A particle in a floor plan of 16 rectangles

· · · A · ·
· B C D E F
· · G H · ·
· I J K · ·
L M N O P ·

The columns are 1, 2, 2, 3, 3 and 1 wide, and the rows, from the top, 1, 1, 2, 1 and 2 high. Bound the lowest eigenvalue λ of the continuum −∇² in the lettered region, with ψ = 0 on its walls. Which shared edges matter most to the lower bound?

Bounds are rounded outwards (lower ones down, upper ones up). Gaps and losses come from the printed bounds.

Enlarging the region lowers λ, so the enclosing 12×7 box gives λ ≥ π²(1/144 + 1/49) ≥ 0.2699. Rounding it into a disc of the same area 53 also lowers it (Faber–Krahn), so λ ≥ 2.4048²π/53 ≥ 0.3427. Along a wall-to-wall chord of length ℓ, the kinetic energy is at least π²/ℓ² per unit probability. Summed over the axis-parallel chords through a point, 1/ℓ² is 1/121 + 1/49 = 170/5929 in D and O; 1/121 + 1/36 = 157/4356 in C and N; 1/49 + 1/49 = 2/49 in K; 1/49 + 1/36 = 85/1764 in J; 1/49 + 1/25 = 74/1225 in H; 1/36 + 1/25 = 61/900 in G; and no less in A, B, E, F, I, L, M and P. So λ ≥ 170π²/5929 ≥ 0.2829.

The inscribed 5×6 rectangle CDGHJKNO gives λ ≤ 61π²/900 ≤ 0.6690. A better trial state mixes the normalized ground states of three rectangles, each extended by zero: u₁ on CDGHJKNO (5×6, level 0.6690), u₂ on ADHKO (3×7, level 1.299) and u₃ on IJKMNO (7×3, level 1.299). Where they overlap, (∫uᵢuⱼ, ∫∇uᵢ·∇uⱼ) is (0.706, 0.422) for u₁u₂; (0.515, 0.246) for u₁u₃; (0.247, 0.0999) for u₂u₃. These are rounded to the safe side, and ψ = 20u₁ + 2u₂ + 3u₃ has ∫ψ² ≥ 534.244 and ∫|∇ψ|² ≤ 348.9658, so λ ≤ 0.6532.

Hersch's method gives each shared edge its own number p, and adds p∫ψ² over that edge to the energy on one side and −p∫ψ² on the other, which changes nothing in total. Each rectangle then separates into intervals with these Robin coefficients at their ends (∞ at walls), and λ is at least the lowest rectangle's level. The table gives each interval's two coefficients and its ground state, with rounded constants and coordinates measured within the rectangle, and adds up the exact levels, each rounded down.

rectangle | x ends: ground state | y ends: ground state | level ≥
A | (∞, ∞): sin(πx/3) | (−1.17, ∞): sinh(0.726(1−y)) | 1.096 − 0.528 = 0.568
B | (∞, −3.05): sinh(3.05x) | (∞, ∞): sin(πy) | −9.303 + 9.869 = 0.566
C | (3.05, −0.56): sinh(0.423x + 0.14) | (−0.74, ∞): sin(0.861(1−y)) | −0.180 + 0.740 = 0.560
D | (0.56, 3.05): sin(0.680(3−x) + 0.22) | (−0.48, 1.17): sin(0.323(1−y) + 0.27) | 0.462 + 0.104 = 0.566
E | (−3.05, 3.06): sinh(3.05(3−x) + 3.2) | (∞, ∞): sin(πy) | −9.303 + 9.869 = 0.566
F | (−3.06, ∞): sinh(3.05(1−x)) | (∞, ∞): sin(πy) | −9.280 + 9.869 = 0.589
G | (∞, −0.18): sin(0.650x) | (−0.14, 0.74): sin(0.372(2−y) + 0.47) | 0.423 + 0.138 = 0.561
H | (0.18, ∞): sin(0.618(3−x)) | (0, 0.48): cos(0.424y) | 0.382 + 0.179 = 0.561
I | (∞, −1.2): sinh(1.18x) | (−0.24, ∞): sin(1.40(1−y)) | −1.390 + 1.963 = 0.573
J | (1.2, −0.12): sin(0.473x + 0.38) | (0.21, 0.14): cos(0.582y − 0.35) | 0.224 + 0.338 = 0.562
K | (0.12, ∞): sin(0.590(3−x)) | (0.23, 0): cos(0.462(1−y)) | 0.348 + 0.213 = 0.561
L | (∞, −1.56): sinh(1.37x) | (∞, ∞): sin(πy/2) | −1.881 + 2.467 = 0.586
M | (1.56, −0.59): sinh(0.521x + 0.35) | (∞, 0.24): sin(0.914y) | −0.272 + 0.835 = 0.563
N | (0.59, −0.05): cos(0.418x − 0.95) | (∞, −0.21): sin(0.623y) | 0.174 + 0.387 = 0.561
O | (0.05, 1.38): sin(0.454(3−x) + 0.32) | (∞, −0.23): sin(0.603y) | 0.206 + 0.363 = 0.569
P | (−1.38, ∞): sinh(1.38(3−x)) | (∞, ∞): sin(πy/2) | −1.903 + 2.467 = 0.564

Hence λ ≥ 0.560, set by C. Subdividing tightens this. Each row below uses the optimal p on its grid for the lower bound, and Rayleigh–Ritz with piecewise biquadratic functions for the upper one. Graded parts grow as 1:3:5:… from both ends.

parts per side | numbers p | functions | lower | upper | gap/upper | time
1 | 19 | 39 | 0.563 | 0.599 | 6.0% | 6 ms
2 equal | 102 | 205 | 0.573 | 0.592 | 3.2% | 20 ms
4 equal | 460 | 921 | 0.5815 | 0.5901 | 1.5% | 40 ms
8 equal | 1944 | 3889 | 0.5855 | 0.5894 | 0.66% | 0.1 s
8 graded | 1944 | 3889 | 0.5871 | 0.5890 | 0.32% | 0.2 s
16 graded | 7984 | 15969 | 0.58835 | 0.58888 | 0.090% | 0.9 s

The certificate's 0.560 closes 88% of the gap between Faber–Krahn's 0.3427 and the upper bound 0.58888.

The undivided rectangles give 0.5633 with optimal p. Here one edge at a time is held at p = 0, a plain Neumann cut, and the others are re-optimized.

edge | size of its best p | λ ≥ | loss
A–D | 1.17 | 0.4989 | 0.0644
D–H | 0.48 | 0.5049 | 0.0584
I–J | 1.20 | 0.5312 | 0.0321
K–O | 0.24 | 0.5325 | 0.0308
C–G | 0.74 | 0.5353 | 0.0280
O–P | 1.38 | 0.5366 | 0.0267
D–E | 3.05 | 0.5435 | 0.0198
G–H | 0.17 | 0.5471 | 0.0162
M–N | 0.59 | 0.5475 | 0.0158
J–N | 0.21 | 0.5506 | 0.0127
C–D | 0.57 | 0.5553 | 0.0080
G–J | 0.15 | 0.5558 | 0.0075
L–M | 1.57 | 0.5599 | 0.0034
J–K | 0.13 | 0.5599 | 0.0034

No other edge costs more than the last row. The largest p, 3.06 at E–F, isn't the most needed: its two rectangles hold <0.1% of the best trial state, and those of A–D hold 4.5%.